32 spin-polarized fermions on Haldane's sphere at 2l = 41 with dipolar repulsion

N = 32 spin-polarized fermions share the 42 orbitals of one Landau level on a sphere, a finite shell with l = 41/2. That is one flux quantum above the value 2l = (5/4) N of the conjugate Laughlin ν = 4/5 state. With n_m the number of pairs of angular momentum 2l − m (m odd), and Haldane's pseudopotentials V_m as coefficients,
H = 2.3499 n₁ + 0.3049 n₃ + 0.1386 n₅ + 0.0849 n₇ + 0.0598 n₉ + 0.0458 n₁₁ + 0.037 n₁₃ + 0.031 n₁₅ + 0.0268 n₁₇ + 0.0237 n₁₉ + 0.0214 n₂₁ + 0.0196 n₂₃ + 0.0181 n₂₅ + 0.017 n₂₇ + 0.0161 n₂₉ + 0.0154 n₃₁ + 0.0149 n₃₃ + 0.0145 n₃₅ + 0.0142 n₃₇ + 0.014 n₃₉ + 0.014 n₄₁.
These are the rounded values for 10/r³ in the n = 0 Landau level, with r the chord in magnetic lengths ℓ and radius √(41/2). There is no neutralizing background. Bound the ground-state energy E.

Bounds are rounded outwards (lower ones down, upper ones up), and the certificate's constant down. Gaps come from the printed numbers.

The 21 numbers n_m ≥ 0 sum to 496. Spread evenly over the pair states they give 142.11, the mean energy of all 1.5×10⁹ states. The occupations 011111111100001111111111111100001111111110 of the L_z orbitals give E ≤ 134.33. An unrestricted determinant (1 s) gives E ≤ 132.61. Gaps to the best upper bound are given as shares of the 9.50 gained below that mean.

Minimizing ⟨H⟩ over mean n_m, under conditions that every state obeys, bounds E from below. The rank-k density multipole has the square G_k = 32 + 2 Σ R_k(m) n_m ≥ 0, where the 6j symbol in R_k(m) = 42(−1)^m{41/2 41/2 41−m; 41/2 41/2 k} makes it a polynomial in x = (41 − m)(42 − m)/881.5 − 1: R₁ = x, R₂ = (5289 x² + 6 x − 1763)/3520. The ten holes form h_m = n_m − (11/21) w_m ≥ 0 pairs in a channel of w_m states, so n₁ ≥ 297/7, n₃ ≥ 121/3, n₅ ≥ 803/21 and so on.
With G₁ alone, the minimum 19.87 has n₁₁ ≈ 172.61 and n₁₃ ≈ 323.39, where R₁ ≈ 0.055, −0.079 and G₁ = 0. Dually, with rounded multipliers, every V_m ≥ 0.0421 + 0.0657 R₁, and Σ R_k n_m ≥ −16, so E ≥ 496·0.0421 − 16·0.0657 ≥ 19.83.
With G₁ and G₂ alone, the minimum 29.40 has n₇ ≈ 212.87, n₉ ≈ 160.80 and n₄₁ ≈ 122.33, where R₂ ≈ −0.316, −0.442, 1.000 and G₁ = G₂ = 0. Dually, again with rounded multipliers, every V_m ≥ 0.0649 + 0.1135 R₁ + 0.0626 R₂, so E ≥ 496·0.0649 − 16·0.1761 ≥ 29.37.
With G₁, …, G₃ alone, the minimum 41.72 has n₃ ≈ 13.07, n₅ ≈ 236.76, n₂₁ ≈ 53.83 and n₂₃ ≈ 192.34, where R₃ ≈ −0.229, −0.434, 0.428, 0.347 and G₁ = G₂ = G₃ = 0.
With G₁, …, G₄ alone, the minimum 53.05 has n₃ ≈ 112.06, n₅ ≈ 83.84, n₁₇ ≈ 218.59, n₁₉ ≈ 28.10 and n₄₁ ≈ 53.41, where R₄ ≈ −0.427, −0.316, 0.043, −0.158, 1.000 and G₁ = G₂ = G₃ = G₄ = 0.
Each row gives the bound, and the multipole that its minimum violates most, both from unrounded n_m.
conditions | E ≥ | gap | worst multipole | time
G_k, k ≤ 1 | 19.87 | 1187% | G₂ = −457 | 1 ms
G_k, k ≤ 2 | 29.40 | 1086% | G₃ = −482 | 2 ms
G_k, k ≤ 3 | 41.72 | 957% | G₄ = −324 | 3 ms
G_k, k ≤ 4 | 53.05 | 837% | G₅ = −310 | 4 ms
G_k, k ≤ 5 | 76.33 | 592% | G₆ = −222 | 6 ms
G_k, k ≤ 6 | 99.34 | 350% | G₁₅ = −175 | 7 ms
G_k, k ≤ 8 | 109.84 | 240% | G₁₁ = −110 | 10 ms
G_k, k ≤ 10 | 109.84 | 240% | G₁₁ = −110 | 10 ms
G_k, k ≤ 12 | 110.44 | 233% | G₁₃ = −149 | 20 ms
G_k, k ≤ 16 | 114.34 | 192% | G₁₇ = −63 | 40 ms
G_k, k ≤ 20 | 116.30 | 172% | G₂₂ = −19 | 90 ms
G_k, k ≤ 28 | 116.34 | 171% | G₃₀ = −12 | 90 ms
G_k, k ≤ 41 | 116.52 | 169% | all ≥ 0 | 0.1 s
all G_k, holes | 131.69 | 9.7% | all ≥ 0 | 0.2 s

A rounded certificate for the full linear program subtracts
0.0871 G₁ + 0.069 G₂ + 0.0351 G₃ + 0.0096 G₄ + 0.0012 G₇ + 0.0009 G₈ + 0.0011 G₂₀ + 0.0022 G₂₁ + 0.0023 G₂₂ + 0.0013 G₂₃ + 1.9933 h₁ + 0.0806 h₃ + 0.0016 h₁₁ + 0.0016 h₁₃ + 0.0007 h₃₁ + 0.0004 h₃₃ + 0.0006 h₃₅ + 0.0007 h₃₇ + 0.0003 h₄₁
from H, leaving the constant 81.22783 and pair energies ≥ 0.10158. So E ≥ 496·0.10158 + 81.22783 ≥ 131.61. The best trial state's excess of 1.00 over that sits, by unrounded values, in h₁ (40%), h₃ (18%), G₂ (10%), G₃ (9%), G₁ (4%) and G₄ (4%), with the other 15% in smaller terms. The unrounded certificate, which isn't printed, proves the stronger 131.69.

For cubic O, O†O + OO† has no three-body part, so it constrains the n_m too. Its positivity for O = a†a†a† (T1: 57 blocks up to 7×7, 0.2 s) leaves the bound as it is. Adding O = a†a†a (T2: 61 blocks up to 21×21, 0.5 s) gives 131.83 (gap 8.2%). In all, 131.83 ≤ E ≤ 132.61, with the lower bound from the run with T2, whose own certificate isn't printed.

The mean n_m for m ≤ 19 at each optimum, and the structure factor from all the unrounded n_m (uncertified):
m | x | spread evenly | linear program | + T1, T2 | best trial
1 | 0.86 | 46.66 | 42.43 | 42.43 | 42.63
3 | 0.68 | 44.36 | 40.33 | 40.33 | 42.53
5 | 0.51 | 42.05 | 39.97 | 46.31 | 43.98
7 | 0.35 | 39.75 | 57.08 | 43.59 | 42.65
9 | 0.20 | 37.44 | 34.20 | 38.50 | 38.73
11 | 0.06 | 35.14 | 31.95 | 34.41 | 34.77
13 | −0.08 | 32.84 | 29.86 | 31.45 | 31.64
15 | −0.20 | 30.53 | 28.58 | 29.25 | 29.37
17 | −0.32 | 28.23 | 26.26 | 27.63 | 27.77
19 | −0.43 | 25.92 | 26.87 | 26.20 | 26.31
G_k/32 for k = 1, …, 12, linear program: 0, 0, 0, 0, 0.71, 0.89, 0, 0, 0.13, 0.52, 0.51, 0.59.
+ T1, T2: 0.00, 0.01, 0.03, 0.10, 0.60, 0.55, 0.28, 0.22, 0.21, 0.26, 0.33, 0.37.
Best trial: 0.02, 0.04, 0.08, 0.13, 0.50, 0.48, 0.25, 0.28, 0.30, 0.31, 0.31, 0.32.

Adding ⟨H⟩ ≤ 132.61 and extremizing each quantity proves that every ground state has 42.42 ≤ ⟨n₁⟩ ≤ 42.82, 40.33 ≤ ⟨n₃⟩ ≤ 46.92, 0.37 ≤ ⟨G₅⟩ ≤ 27.26 and G₁ ≤ 6.88. As L(L + 1) = 440.75 G₁, its angular momentum is L ≤ 54, out of a possible 160.